The one-dimensional soft-Coulomb model of He₂²⁺

Two electrons on a continuous line repel by w(r) = 1/√(r² + 0.25), in atomic units. Fixed nuclei of charges 2 and 2 at x = −1.5 and 1.5 attract each with v(x) = −2/√((x + 1.5)² + 0.25) − 2/√((x − 1.5)² + 0.25). E is the lowest singlet. Nuclear repulsion is not included.

Bounds, including those on v and orbital energies, are rounded outwards (lower ones down, upper ones up). Gaps come from the printed numbers.

Cutting the line at ±6 with Neumann conditions can only lower E, and v ≥ −0.708 outside. With one or two electrons out there, their repulsion dropped and the rest bounded as below, the energy is at least −3.430 − 0.708 = −4.138 or −2 × 0.708 = −1.416. So a lower bound for |x| < 6 holds on the whole line, up to −4.138.

At the nuclei, v(1.5) = −2/√9.25 − 4 = −4.658. Inside the cuts, orbitals 1 to 3 have energies of at least −3.430, −3.308, −1.985. Dropping w gives E ≥ −2 × 3.430 = −6.860.

A preliminary trial state gives E ≤ −6.37. Bazley's inequality w ≥ P[P(w + c)⁻¹P]⁻¹P − c holds for any projection P and shift c > 0. If P keeps the orbital products with energy under the cutoff −6.37 + c, all others stay at or above −6.37, and a finite matrix gives the bound. For the orbitals (1,1) alone, ⟨w⟩ ≈ 0.875 would become 1/0.7177 − 0.7 ≈ 0.693 at c = 0.7. The cutoff −5.67 keeps (1,1), (1,2) and (2,2), where 1/(w + 0.7) ≈ [[0.718, 0, −0.211], [0, 0.514, 0], [−0.211, 0, 0.729]]. From unrounded entries and orbital energies, H becomes [[−6.035, 0, 0.442], [0, −5.493, 0], [0.442, 0, −5.815]], which gives −6.381. The final trial state's main configurations in the first eight orbitals have these uncertified weights.
orbitals | energy | in that matrix's lowest state | in the final trial state
(1,1) | −2 × 3.430 = −6.860 | 0.6206 | 0.6132
(2,2) | −2 × 3.308 = −6.616 | 0.3794 | 0.3795
(1,3) | −3.430 − 1.985 = −5.415 | left out | 0.0070
all others | – | under 0.0005 | 0.0003

Rayleigh–Ritz with walls at ±6 gives upper bounds, and gaps are relative to w's effect, 0.483.
c | cutoff | Neumann states | lower | upper | gap | time
0.7 | −5.67 | 3 | −6.381 | −6.363 | 3.7% | 20 ms
2 | −4.37 | 8 | −6.37739 | −6.37646 | 0.19% | 20 ms
5 | −1.37 | 37 | −6.377198 | −6.377144 | 0.011% | 30 ms
10 | 3.63 | 102 | −6.3771840 | −6.3771739 | 0.0021% | 30 ms
So −6.3771840 ≤ E ≤ −6.3771739. Removing one electron leaves He₂³⁺ in [−3.42925, −3.42924], costing 2.9479239 to 2.9479440.

Moving the two nuclei gives:
distance | nuclear repulsion | that plus E
2 | 4w(2) = 1.9403 | [−5.09000, −5.08999]
2.5 | 4w(2.5) = 1.5689 | [−5.04621, −5.04620]
3 | 4w(3) = 1.315191898 | [−5.0619922, −5.0619820]
3.5 | 4w(3.5) = 1.1314 | [−5.09237, −5.09236]
4.5 | 4w(4.5) = 0.8835 | [−5.14465, −5.14464]